Cutting planes from counting electrons and coupling spins: 7 electrons in 6 orbitals of SiO⁻ at 1.58 Å

SiO⁻, with its nuclei 1.58 Å apart along z. We keep 7 electrons in 6 localized ROHF/cc-pVDZ orbitals of the doublet, and freeze the other 16. Filled in the mean field: 1 = πx(Si–O), 2 = πy(Si–O), 3 = σ(Si–O). Half filled: 4 = πx*(Si–O). Empty: 5 = πy*(Si–O), 6 = σ*(Si–O).

H = Σ h_pq E_pq + ½ Σ (pq|rs)(E_pq E_rs − δ_qr E_ps), where E_pq = a_p†a_q + b_p†b_q, and a and b annihilate up and down electrons. Our bounds are for this finite model, defined by these rounded integrals, with h_pq = h_qp, (pq|rs) = (qp|rs) = (rs|pq) and all others zero. All energies are in millihartree.
h11 = −3370, h22 = −3264, h33 = −4247, h44 = −1740, h55 = −2083, h66 = −2238, h14 = 525, h25 = 652, h36 = 634
(11|11) = 631, (11|22) = 550, (11|33) = 635, (11|44) = 304, (11|55) = 356, (11|66) = 427, (22|22) = 582, (22|33) = 613, (22|44) = 288, (22|55) = 375, (22|66) = 419, (33|33) = 846, (33|44) = 324, (33|55) = 402, (33|66) = 523, (44|44) = 321, (44|55) = 305, (44|66) = 309, (55|55) = 371, (55|66) = 354, (66|66) = 408
(12|12) = 27, (13|13) = 85, (14|14) = 60, (15|15) = 9, (16|16) = 24, (23|23) = 82, (24|24) = 6, (25|25) = 98, (26|26) = 24, (34|34) = 9, (35|35) = 16, (36|36) = 110, (45|45) = 16, (46|46) = 17, (56|56) = 26
(11|14) = −129, (11|25) = −138, (11|36) = −129, (22|14) = −102, (22|25) = −143, (22|36) = −116, (33|14) = −113, (33|25) = −134, (33|36) = −170, (44|14) = 6, (44|25) = 2, (44|36) = −1, (55|14) = −18, (55|25) = −15, (55|36) = −20, (66|14) = −40, (66|25) = −45, (66|36) = −58
(12|15) = −11, (12|24) = −7, (12|45) = 9, (13|16) = −14, (13|34) = −21, (13|46) = 24, (14|25) = 62, (14|36) = 60, (15|24) = 7, (15|45) = 2, (16|34) = 11, (16|46) = 3, (23|26) = −10, (23|35) = −24, (23|56) = 33, (24|45) = 3, (25|36) = 78, (26|35) = 16, (26|56) = 5, (34|46) = −2, (35|56) = −3

How far can a lower bound on the energy E of the lowest doublet be raised by linear inequalities that can be derived by hand, with no new matrix conditions? The variational 2-RDM (two-electron reduced density matrix) lower bound, or bootstrap, is a semidefinite program. Its unknowns are the one- and two-body moments (expectation values), and it minimizes ⟨H⟩ under conditions that the true state meets. The moments that it finds, the minimizer, need not be those of any state. They can be taken real, and averaged over spin rotations and the changes of orbitals' signs that leave H unchanged. For an open shell, averaging over rotations makes the program smaller but the bound weaker. We start with the sum rules ⟨N⟩ = 7, ⟨E_pq N⟩ = 7⟨E_pq⟩ and ⟨S²⟩ = ¾, and with ⟨O†O⟩ ≥ 0 for every O that removes two electrons (the P condition), adds two (Q) or moves one (G). At each step we try several further conditions, and keep the cheapest that gains at least half as much as the best.

For orbital 1, say, α1 = a1†a1, β1 = b1†b1, α1′ = 1 − α1, n1 = E11, m1 = 2 − n1, q1 = n1 − 1, S1 is its spin, and z1, s1 and d1 project on zero, single and double occupation. A configuration lists the number of electrons in each orbital. The upper bound comes from a truncated configuration-interaction (CI) trial state, here CI in the configurations 222100, 202120, 112210, 212110, 211111, 122200, 121201, 220102, 102220, 202102, 022102 and 201121, at −12924.983. Its main configurations, with their weights rounded down, are 222100 94.8%, 202120 1.8%, 112210 1.0%, 212110 0.76%, 211111 0.62%, 122200 0.26%. We build several such states with the help of full CI, which is affordable here, and pick one with a small error. Full CI also guides the search, by showing how much is left to gain. Numbers are computed in floating point unless they are called proved. Proved bounds are rounded outwards. Unproved energies and gains can be off by 1 in their last digit, as we round them so that they add up. Working uses the printed numbers, an expectation value given without working uses the unrounded moments, and a 0 may be a small number rounded.

Step 1. P, Q and G give −12930.618, which leaves a gap of 5.635. We show a few of the moments, rounded, in units of 10⁻⁴. We mostly pick ones that differ a lot from the trial state's, or that a test below depends on.
moment | meaning | trial state | minimizer
d6 | σ*(Si–O) doubly occupied | 25 | 65
n5 | electrons in πy*(Si–O) | 644 | 891
q4 | excess electrons in πx*(Si–O) | 158 | −1
s4 | πx*(Si–O) singly occupied | 9842 | 9875
m2n5 | holes in πy(Si–O) times electrons in πy*(Si–O) | 1045 | 1207
m2n6 | holes in πy(Si–O) times electrons in σ*(Si–O) | 87 | 209
E41E52 | electrons from πx(Si–O) to πx*(Si–O) and from πy(Si–O) to πy*(Si–O) | −1352 | −1706
Against the trial state, the minimizer changes the terms of H that move no electrons by +8.49. Among the others, it saves most on moving two electrons from πx(Si–O) and πy(Si–O) to πx*(Si–O) and πy*(Si–O) (−4.54), then an electron from πx(Si–O) to πx*(Si–O) (−2.51), then a pair from σ(Si–O) to σ*(Si–O) (−2.11).

To find the numbered tests, we scan thousands of simple inequalities at the minimizer, and pick a few that it breaks, favouring short ones with a large estimated gain. For contrast, we sometimes add one that it meets.

(1) X = α5 + α6 − α2′ − α3′ takes integer values, so X(X − 1) ≥ 0.
⟨½X(X − 1)⟩ = ⟨α2′ + α3′ + α2′α3′ − α2′α5 − α2′α6 − α3′α5 − α3′α6 + α5α6⟩ = 356 + 72 + 7 − 356 − 47 − 23 − 72 + 40 = −23, which is impossible. The trial state gives 4.6. Mixing in 23/27.6 ≈ 83% of the trial state would repair it, so alone it can close at most that much of the gap.

(2) X = m1 − q4, or 3 less the electrons in πx(Si–O) and πx*(Si–O), takes integer values, so X² ≥ X.
⟨X⟩ = ⟨m1 − q4⟩ = 229 − (−1) = 230
⟨X²⟩ = ⟨1 + m1 + 2 z1 − s4 − 2 m1q4⟩ = 10000 + 229 + 2(30) − 9875 − 2(153) = 108
⟨½X(X − 1)⟩ = ½(108) − ½(230) = −61, which is impossible. The trial state gives 3.4.

(3) W = 2 S3·S6 + S5·S6 vanishes unless σ*(Si–O) has an unpaired electron. If only orbital 3 has one too, W ≥ −3/2, and if only 5 has, W ≥ −¾. If both have, W is ¾ in the quartet and −¾ ± ½√3 in the doublets. So, rounding down, W ≥ −(13/8) s6.
⟨(13/8) s6 + 2 S3·S6 + S5·S6⟩ = (13/8)(65) + 2(−50) + (−31) ≈ −25.4, which is impossible. The trial state gives 5.7. So alone it can close at most 25.4/31.1 ≈ 82% of the gap.

A condition's cost is its number of Lagrange multipliers: one for an equation or inequality, and r(r + 1)/2 for each spin block with r rows, which makes 2034 for P, Q and G. Its gain is the rise in the bound when we add it and solve again.
condition | cost | gain
(1) alone | 1 | 0.423
(2) alone | 1 | 0.180
(3) alone | 1 | 0.117
(2) for every choice of orbitals | 15 | 0.180
(3) for every choice of orbitals | 120 | 0.117
We keep (1) alone, and the gap falls to 5.212.

Step 2.
moment | meaning | trial state | minimizer
d6 | σ*(Si–O) doubly occupied | 25 | 62
n5 | electrons in πy*(Si–O) | 644 | 837
S1·S4 | spin correlation of πx(Si–O) and πx*(Si–O) | 0 | −64
E54² | a pair from πx*(Si–O) to πy*(Si–O) | 0 | −116
E41E52 | electrons from πx(Si–O) to πx*(Si–O) and from πy(Si–O) to πy*(Si–O) | −1352 | −1699

(4) An orbital that is empty or doubly occupied acts as a spin ½ (Anderson's pseudospin), which adding a pair flips. W = ¼[(n4 − 1)(n5 − 1) − (E45² + E54²)] is a product of the pseudospins of πx*(Si–O) and πy*(Si–O). It is ¼ or −¾ if neither is singly occupied, and otherwise 0. So W ≤ ¼(1 − s4).
⟨¼(1 − s4) − W⟩ = ⟨¼ + ¼ q4 − ¼ s4 − ¼ q4n5 + ½ E54²⟩ = 2500 + ¼(56) − ¼(9897) − ¼(0) + ½(−116) = −18.25, which is impossible. The trial state gives 48. So alone it can close at most 18.25/66.25 ≈ 28% of the gap.

(5) The spin of πy(Si–O) can couple to σ*(Si–O) only while that holds one electron, and S2·S6 is −¾ in a singlet and ¼ in a triplet. So S2·S6 ≤ ¼ s6.
⟨¼ s6 − S2·S6⟩ = ¼(67) − 25 = −8.25, which is impossible. The trial state gives 7.7. So alone it can close at most 8.25/15.95 ≈ 52% of the gap.

(6) W = S3·S6 − S2·S6 vanishes unless σ*(Si–O) has an unpaired electron. If only orbital 3 has one too, W ≥ −¾, and if only 2 has, W ≥ −¼. If both have, W is 0 in the quartet and ±½√3 in the doublets. So, rounding down, W ≥ −⅞ s6.
⟨⅞ s6 + S3·S6 − S2·S6⟩ = ⅞(67) + (−54) − 25 ≈ −20.4, which is impossible. The trial state gives 4.7. So alone it can close at most 20.4/25.1 ≈ 81% of the gap.

A triangle inequality says that the probabilities of an occupation pattern on three spin orbitals and of its opposite have a nonnegative sum.
condition | cost | gain
(4) alone | 1 | 0.016
(5) alone | 1 | 0.017
(6) alone | 1 | 0.095
(2) alone | 1 | 0.032
(2) for every choice of orbitals | 15 | 0.078
(4) for every choice of orbitals | 30 | 0.016
(5) for every choice of orbitals | 30 | 0.017
(6) for every choice of orbitals | 120 | 0.095
all triangle inequalities | 440 | 0.088
We keep (6) alone, and the gap falls to 5.117.

Step 3.
moment | meaning | trial state | minimizer
n5 | electrons in πy*(Si–O) | 644 | 826
m2n5 | holes in πy(Si–O) times electrons in πy*(Si–O) | 1045 | 1171
q4n5 | excess electrons in πx*(Si–O) times electrons in πy*(Si–O) | 125 | 12
S1·S4 | spin correlation of πx(Si–O) and πx*(Si–O) | 0 | −68
E41E52 | electrons from πx(Si–O) to πx*(Si–O) and from πy(Si–O) to πy*(Si–O) | −1352 | −1686

(7) X = q4 + n5 − m2, the electrons in πy(Si–O), πx*(Si–O) and πy*(Si–O) less 3, takes integer values, so X² ≥ X.
⟨X⟩ = ⟨q4 + n5 − m2⟩ = 64 + 826 − 718 = 172
⟨X²⟩ = ⟨1 + m2 + n5 + 2 z2 − s4 + 2 d5 − 2 m2q4 − 2 m2n5 + 2 q4n5⟩ = 10000 + 718 + 826 + 2(190) − 9898 + 2(233) − 2(32) − 2(1171) + 2(12) = 110
⟨½X(X − 1)⟩ = ½(110) − ½(172) = −31, which is impossible. The trial state gives 11.9. So alone it can close at most 31/42.9 ≈ 72% of the gap.

condition | cost | gain
(7) alone | 1 | 0.058
(2) for every choice of orbitals | 15 | 0.063
(7) for every choice of orbitals | 20 | 0.058
all triangle inequalities | 440 | 0.072
We keep (7) alone, and the gap falls to 5.059.

Step 4.
moment | meaning | trial state | minimizer
n5 | electrons in πy*(Si–O) | 644 | 812
z2 | πy(Si–O) empty | 204 | 192
m2n5 | holes in πy(Si–O) times electrons in πy*(Si–O) | 1045 | 1173
S1·S4 | spin correlation of πx(Si–O) and πx*(Si–O) | 0 | −58
E41E52 | electrons from πx(Si–O) to πx*(Si–O) and from πy(Si–O) to πy*(Si–O) | −1352 | −1649
Against the trial state, the minimizer changes the terms of H that move no electrons by +7.96. Among the others, it saves most on moving two electrons from πx(Si–O) and πy(Si–O) to πx*(Si–O) and πy*(Si–O) (−3.94), then an electron from πx(Si–O) to πx*(Si–O) (−2.63), then a pair from σ(Si–O) to σ*(Si–O) (−1.70).

(8) While σ*(Si–O) holds one electron, the other orbitals have spin 0 or 1, to make ½ in all. Then S6·S = ½(S² + S6² − (S − S6)²) is ¾ or −¼. So S6·S ≥ −¼ s6.
⟨S6·S⟩ = ⟨¾ s6 + S1·S6 + S2·S6 + S3·S6 + S4·S6 + S5·S6⟩ = ¾(78) + 2 + 13 + (−55) + 6 + (−30) = −5.5
⟨¼ s6 + S6·S⟩ = ¼(78) + (−5.5) = 14, so it holds. The trial state gives 22.7.

(9) X = n5 − m2, the electrons in πy(Si–O) and πy*(Si–O) less 2, takes integer values, so X² ≥ X.
⟨X⟩ = ⟨n5 − m2⟩ = 812 − 713 = 99
⟨X²⟩ = ⟨m2 + n5 + 2 z2 + 2 d5 − 2 m2n5⟩ = 713 + 812 + 2(192) + 2(240) − 2(1173) = 43
⟨½X(X − 1)⟩ = ½(43) − ½(99) = −28, which is impossible. The trial state gives 11.9. So alone it can close at most 28/39.9 ≈ 70% of the gap.

condition | cost | gain
(9) alone | 1 | 0.064
(8) for every choice of orbitals | 6 | 0.000
(9) for every choice of orbitals | 15 | 0.064
(2) for every choice of orbitals | 15 | 0.064
all triangle inequalities | 440 | 0.017
We keep (9) alone, and the gap falls to 4.995.

Step 5.
moment | meaning | trial state | minimizer
q4 | excess electrons in πx*(Si–O) | 158 | 54
m1n6 | holes in πx(Si–O) times electrons in σ*(Si–O) | 30 | 146
m2n6 | holes in πy(Si–O) times electrons in σ*(Si–O) | 87 | 208
S1·S4 | spin correlation of πx(Si–O) and πx*(Si–O) | 0 | −59
E41E52 | electrons from πx(Si–O) to πx*(Si–O) and from πy(Si–O) to πy*(Si–O) | −1352 | −1633

(10) X = α1′ + α2′ + α3′ − α6 takes integer values, so X(X − 1) ≥ 0.
⟨½X(X − 1)⟩ = ⟨α6 + α1′α2′ + α1′α3′ − α1′α6 + α2′α3′ − α2′α6 − α3′α6⟩ = 101 + 29 + 2 − 36 + 9 − 48 − 70 = −13, which is impossible. The trial state gives 25.7. So alone it can close at most 13/38.7 ≈ 34% of the gap.

condition | cost | gain
(10) alone | 1 | 0.051
(2) for every choice of orbitals | 15 | 0.000
all triangle inequalities | 440 | 0.028
We keep (10) alone, and the gap falls to 4.944.

Erdahl's T1 condition is ⟨O†O + OO†⟩ ≥ 0 for any sum O of products of three annihilators. The three-body terms cancel. T2 is like T1, but for products of a creator followed by two annihilators. T2′ extends T2 by letting each of its two squares add its own single annihilators, on any of the same orbitals, to O.
These five additions cost 5, and close 12% of the gap. Leaving out each addition in turn would lose 0.450, 0.104, 0.040, 0.094 and 0.051. For comparison, P, Q and G would leave 3.409 with all of T1 at a cost of 2695, or 1.490 with all of T2′ at a cost of 30201. On top of all of T2′, our inequalities would add next to nothing.

For the member of the multiplet with Sz = S, which S₊ annihilates, instead of the average over rotations, P, Q and G alone would cost 5772 and leave an energy gap of 2.711.

For the conditions that we kept, the Lagrange multipliers write H as a constant plus terms with nonnegative expectation values (a sum-of-squares certificate, too long to print). Rounding them and the trial state, checking in exact arithmetic and rounding the result outwards proves −12929.928 ≤ E ≤ −12924.983.
Evaluating the certificate in the trial state shows where the remaining gap is, rounded so as to add up: 0.528 in P, 1.364 in Q, 2.651 in G, 0.106 in (1), 0.034 in (6), 0.024 in (7), 0.041 in (9) and 0.196 in (10). Full CI gives −12926.271, so 1.288 of the gap is the trial state's own error.